A wire with three sharp bends

A hard-walled strip of width 1 has mitred corners. Its centre line comes from infinity, turns 60° left at A, runs 2.5, turns 105° right at B, runs 1, turns 30° right at C, and goes on for ever. Bound the eigenvalues λₙ of −∇² below the continuum's edge π².

Bounds are rounded outwards (lower ones down, upper ones up). Gaps and binding energies come from the printed numbers.

Let the two leads start 1/4 beyond the first and last inner corners. Cut each lead off. A hard wall at the cut raises the levels. A Robin wall with the coefficient κ = √(t − ε), where t is that lead's threshold, can only lower any level that lies below the energy ε. With ε at the edge, finite elements (Lehmann–Goerisch from below, Ritz from above) bracket the count:

lead kept, in widths | Robin levels ≥ | hard levels ≤ | count | time
0 | 8.365, 9.668, 12.21 | 8.880, 11.44 | 1 to 2 | 0.6 s
1/2 | 8.507, 9.733, 11.21 | 8.666, 10.62 | 1 to 2 | 0.3 s
3/2 | 8.570, 9.781, 10.38 | 8.589, 10.09 | 1 to 2 | 0.3 s

Putting ε at each level gives the lower bounds below, and trial tails that decay at the rate κ give the upper ones. Binding is the edge minus the upper bound.

n | κ | lower | upper | binding/edge | gap/binding
1 | 1.135 | 8.57941 | 8.57995 | 13.1% | 0.042%
2 | 0.1874 | 9.834332 | 9.834426 | 0.36% | 0.27%

So exactly two levels lie below the edge, and the hard walls miss one. By the same method, a lone bend has its lowest level in [9.8597, 9.8599] at 30°, [9.7195, 9.7199] at 60° and [8.6429, 8.6454] at 105°. So by the upper bounds λ₁ binds 1.05 times as strongly as the sharpest bend alone. The table gives the trial probabilities (uncertified).

n | AB | BC | both ends
1 | 48.5% | 40.6% | 10.9%
2 | 17.1% | 1.4% | 81.5%